One- and two-photon Jaynes–Cummings model: fifth level of a sector

A doublet (σz = ±1, σ₊ = σ₋† = |↑⟩⟨↓|) couples to an untruncated oscillator a. In units of a's quantum,
H = a†a + 2.5σz + 0.3(a²σ₊ + a†²σ₋) + 0.8(aσ₊ + a†σ₋).
Enclose the fifth-lowest eigenvalue E among the states that H connects to |1,↓⟩ (one quantum).

Bounds are rounded outwards (lower ones down, upper ones up). Gaps come from the printed numbers.

a²σ₊ annihilates |1,↓⟩, and aσ₊ and a†²σ₋ alternately generate |1,↓⟩, |0,↑⟩, |2,↓⟩, |1,↑⟩, |3,↓⟩, …. In this chain d(n) = ⟨n|H|n⟩ and β(n) = ⟨n−1|H|n⟩², counting sites from 0.
|j+1,↓⟩: d(2j) = (j+1) − 2.5 = j − 1.5, β(2j) = 0.09j(j+1).
|j,↑⟩: d(2j+1) = j + 2.5, β(2j+1) = 0.64(j+1).
Thus d = −1.5, 2.5, −0.5, 3.5, 0.5, 4.5, 1.5, 5.5, … and β = 0, 0.64, 0.18, 1.28, 0.54, 1.92, 1.08, 2.56, ….

For any weight q > 0, a link can lower the energy by at most qψ(n)² + (β/q)ψ(n−1)², by a completed square. So H ≥ diag R, with R(n) = d(n) − q(n) − β(n+1)/q(n+1) and q(0) = 0. For the tail, q(2j) = 0.3(j+1) and q(2j+1) = 0.64(j+1) give, for n ≥ 1,
R(2j) = j − 1.5 − 0.3(j+1) − 1 = 0.7j − 2.8,
R(2j+1) = j + 2.5 − 0.64(j+1) − 0.3(j+1) = 0.06j + 1.56.
Beyond site 16, R(n) ≥ R(17) = 2.04 ≥ x = 1.375, so there the pivots of H − x, eliminated inwards by p(n) = d(n) − x − β(n+1)/p(n+1), are at least q(n). From q(17) = 5.76, rounding down:
p(16): 5.125 − 5.76/5.76 → 4.125
p(15): 8.125 − 6.48/4.125 → 6.554
p(14): 4.125 − 5.12/6.554 → 3.343
p(13): 7.125 − 5.04/3.343 → 5.617
p(12): 3.125 − 4.48/5.617 → 2.327
p(11): 6.125 − 3.78/2.327 → 4.5
p(10): 2.125 − 3.84/4.5 → 1.271
p(9): 5.125 − 2.7/1.271 → 3
p(8): 1.125 − 3.2/3 → 0.058
p(7): 4.125 − 1.8/0.058 → −26.91
p(6): 0.125 + 2.56/26.91 → 0.22
p(5): 3.125 − 1.08/0.22 → −1.785
p(4): −0.875 + 1.92/1.785 → 0.2
p(3): 2.125 − 0.54/0.2 → −0.575
p(2): −1.875 + 1.28/0.575 → 0.351
p(1): 1.125 − 0.18/0.351 → 0.612
p(0): −2.875 − 0.64/0.612 → −3.921
With four negative pivots, Sylvester's law of inertia allows at most four levels below x, so E ≥ 1.375.

Cutting the chain after site 16 can only raise each level (Ritz). At x = 1.377, rounding up:
p(16): 5.123 → 5.123
p(15): 8.123 − 6.48/5.123 → 6.859
p(14): 4.123 − 5.12/6.859 → 3.377
p(13): 7.123 − 5.04/3.377 → 5.631
p(12): 3.123 − 4.48/5.631 → 2.328
p(11): 6.123 − 3.78/2.328 → 4.5
p(10): 2.123 − 3.84/4.5 → 1.27
p(9): 5.123 − 2.7/1.27 → 2.998
p(8): 1.123 − 3.2/2.998 → 0.056
p(7): 4.123 − 1.8/0.056 → −28.019
p(6): 0.123 + 2.56/28.019 → 0.215
p(5): 3.123 − 1.08/0.215 → −1.9
p(4): −0.877 + 1.92/1.9 → 0.134
p(3): 2.123 − 0.54/0.134 → −1.906
p(2): −1.877 + 1.28/1.906 → −1.205
p(1): 1.123 + 0.18/1.205 → 1.273
p(0): −2.877 − 0.64/1.273 → −3.379
Five are negative, so E < 1.377.

Likewise, with more digits and enough sites to converge, for levels 1 to 6:
level | uncoupled | lower | upper
1 | −1.5 | −1.6616 | −1.6615
2 | −0.5 | −0.8758 | −0.8757
3 | 0.5 | −0.1150 | −0.1149
4 | 1.5 | 0.6337 | 0.6338
5 | 2.5 | 1.3755 | 1.3756
6 | 2.5 | 2.1128 | 2.1129
Levels 5 and 6 stay at least 0.737 apart.

Levels 4 to 6 have the mean spacing D ≈ 0.740. Each row is a separate certificate, whose pivots keep more digits than the worked ones.
last site kept | lower (pivots) | upper (chain cut there) | gap/D | time
4 | −0.70 (tail) | 3.96 | 6.3 | 3 ms
6 | 0.00 (tail) | 2.70 | 3.6 | 4 ms
9 | 0.70 (tail) | 1.66 | 1.3 | 4 ms
12 | 1.368 | 1.391 | 0.031 | 3 ms
16 | 1.375499 | 1.375563 | 8.6e-5 | 4 ms
20 | 1.375518472 | 1.375518511 | 5.3e-8 | 4 ms
(tail): set by the least R further out.

The uncertified eigenvector's largest weights are 36% on |5,↓⟩, 22% on |6,↓⟩ and 19% on |4,↓⟩, with ⟨a†a⟩ ≈ 4.90 and ⟨σz⟩ ≈ −0.631.